Is there a complete gap above band 1 of a face-centred cubic lattice with space group Fm3̄m?

An atom in the infinite continuum has H = −∇² + V with

V = −8 (cos 3x cos y cos z + cyclic).

Lengths are in units of a/2π and energies of (2πħ/a)²/2m, for a cube of side a. Reciprocal vectors G = (h, j, l) have integer entries that are all even or all odd, and |G|² = h² + j² + l². Bound Δ = min E₂(k) − max E₁(k), over the whole Brillouin zone of the primitive cell. “+ cyclic” adds the two images, under x → y → z → x, of all the terms before it in its sum.

Bounds are rounded outwards (lower ones down, upper ones up), and squared distances are rounded up. Percentages and bounds on Δ come from the printed numbers, unless marked “before rounding” or “by slope”.

Term by term, V ≥ v = −(8×3) = −24. Treated as separate oscillators (uncertified), the wells give Δ ≈ 7.1.

well at (in units of π) | per primitive cell | V | curvatures κ | quanta √(2κ) | lowest level
(0, 0, 0) | 1 | −24.0 | 88.0, 88.0, 88.0 | 13.3, 13.3, 13.3 | −4.1
(0.27, 0.27, 0.73) | 8 | −8.7 | 21.3, 21.3, 53.1 | 6.53, 6.53, 10.3 | 3.0

Symmetry and time reversal leave 1/48 of the zone, a polyhedron with corners Γ = (0, 0, 0), L = (1/2, 1/2, 1/2), X = (1, 0, 0), U = (1, 1/4, 1/4), K = (3/4, 3/4, 0) and W = (1, 1/2, 0), where |k|² ≤ 5/4. Plane waves up to a cutoff give upper bounds. On the rest H(k) ≥ d(G) = (|G| − |k|max)² − 24. If every d exceeds −0.7, subtracting Σ V|G⟩⟨G|V/(d + 0.7) over them (Schur) gives a lower matrix, whose levels below −0.7 are lower bounds at every k. Where a coarse search puts the edges, the two matrices give:

G² up to | waves | least d | E₁ at W | E₂ at Γ
8 | 27 | (√11 − 1.12)² − 24 ≈ −19.2 | ≤ −1.27, no lower bound | ≤ 0.01, no lower bound
16 | 65 | (√19 − 1.12)² − 24 ≈ −13.5 | ≤ −3.89, no lower bound | ≤ −1.13, no lower bound
27 | 169 | (√32 − 1.12)² − 24 ≈ −3.4 | ≤ −5.84, no lower bound | ≤ −1.31, no lower bound
40 | 283 | (√43 − 1.12)² − 24 ≈ 5.6 | [−7.14, −6.26] | [−1.367, −1.349]
56 | 459 | (√59 − 1.12)² − 24 ≈ 19.0 | [−6.487, −6.398] | [−1.35487, −1.35391]

With 459 waves, the symmetry points and corners show that Δ ≤ −1.35 + 6.48 = 5.13:

k | levels for V = 0 | E₁ | E₂
Γ | 0, 3 (×8) | [−6.48, −6.41] | [−1.36, −1.35]
L | 3/4 (×2) | [−6.49, −6.40] | [−1.03, −1.02]
X | 1 (×2) | [−6.49, −6.40] | [−0.80, −0.79]
W | 5/4 (×4) | [−6.49, −6.39] | [−0.81, −0.80]
U | 9/8 (×3) | [−6.49, −6.40] | [−0.84, −0.83]

In between, use that H(k) − |k|² is affine in k. Cut the domain into eight cells and freeze the lowest state of each centre. Its energy is at least E₁ and convex in k, so the corners prove E₁ ≤ −6.07:

corners (worst 6 cells) | top Ritz value there
Γ, L, U, (1/2, 1/4, 0) | −6.07, −6.24, −6.14, −6.37
Γ, X, (1/2, 1/8, 1/8), (1/2, 1/4, 0) | −6.15, −6.14, −6.40, −6.38
Γ, L, (3/8, 3/8, 0), (1/2, 1/4, 0) | −6.20, −6.19, −6.38, −6.37
(1/2, 1/4, 0), L, K, W | −6.29, −6.23, −6.31, −6.28
(1/2, 1/4, 0), L, U, W | −6.29, −6.23, −6.31, −6.28
(3/8, 3/8, 0), L, K, (1/2, 1/4, 0) | −6.36, −6.26, −6.25, −6.34

For E₂, cut the domain afresh, and in each cell add to the lower matrix a large multiple of the projector on the centre's lowest state. That has rank one, so the least eigenvalue μ is still at most E₂. For any point c, μ − |k − c|² is concave in k, so its least value at the corners bounds the whole cell. With rounded entries this gives E₂ ≥ −1.45:

corners (worst 6 cells) | μ there | c | squared distance to c | least difference
Γ, X, U, (1/2, 1/4, 0) | −1.36, −0.80, −0.84, −1.16 | (0.27, 0.07, 0.07) | 0.09, 0.55, 0.60, 0.10 | −1.45
Γ, L, (1/2, 1/8, 1/8), (1/2, 1/4, 0) | −1.36, −1.04, −1.17, −1.16 | (0.14, 0.14, 0.14) | 0.06, 0.39, 0.14, 0.17 | −1.43
Γ, L, (3/8, 3/8, 0), (1/2, 1/4, 0) | −1.36, −1.04, −1.18, −1.16 | (0.14, 0.14, 0.14) | 0.06, 0.39, 0.14, 0.17 | −1.43
(1/2, 1/8, 1/8), L, U, (1/2, 1/4, 0) | −1.18, −1.03, −0.84, −1.16 | (0.5, 0.24, 0.19) | 0.02, 0.17, 0.26, 0.04 | −1.20
(3/8, 3/8, 0), L, K, (1/2, 1/4, 0) | −1.18, −1.03, −0.84, −1.16 | (0.43, 0.38, 0.12) | 0.02, 0.17, 0.26, 0.04 | −1.20
(1/2, 1/4, 0), L, K, W | −1.16, −1.03, −0.84, −0.81 | (0.5, 0.32, 0.15) | 0.03, 0.16, 0.27, 0.31 | −1.19

Conversely, E₁ ≥ −6.474 at Γ and E₂ ≤ −1.35391 there too, so Δ ≤ 5.12009. The slack is the distance to that, as a share of its size. Now bisect the worst cell repeatedly, each half keeping its parent's bound if that is better. Here the corner values and distances aren't rounded. For comparison, the last column uses only that √(E + 24) has slope at most 1 in k, with at least as many cells.

cells | max E₁ ≤ | min E₂ ≥ | Δ ≥ | slack | time | Δ ≥, by slope
3 + 3 | −5.82 | −1.46 | 4.36 | 15% | 0.5 s | −8.52
8 + 8 | −6.07 | −1.44 | 4.63 | 9.6% | 1.6 s | −5.31
40 + 40 | −6.31 | −1.36 | 4.95 | 3.3% | 9.0 s | −0.17
200 + 40 | −6.378 | −1.355 | 5.023 | 1.9% | 15 s | 2.29

So 5.023 ≤ Δ ≤ 5.12009, and the gap is complete. Before rounding, the cutoff's uncertainty in the two levels behind the upper bound makes up 62% of this interval. Discarding the cells whose bounds rule them out puts the minimum within 0.07 of Γ, up to symmetry. The oscillator estimate is about 1.4 times the gap.

The same proof at other depths gives:

V scaled by | max E₁ | min E₂ | Δ
0.25 | [0.94, 0.97] | [0.59, 0.62] | [−0.38, −0.32]
0.5 | [−0.54, −0.50] | [0.23, 0.25] | [0.73, 0.79]
0.75 | [−3.19, −3.14] | [−0.65, −0.64] | [2.49, 2.55]
1 | [−6.474, −6.378] | [−1.355, −1.35391] | [5.023, 5.12009]

The gap opens between 0.25 and 0.5 times this depth.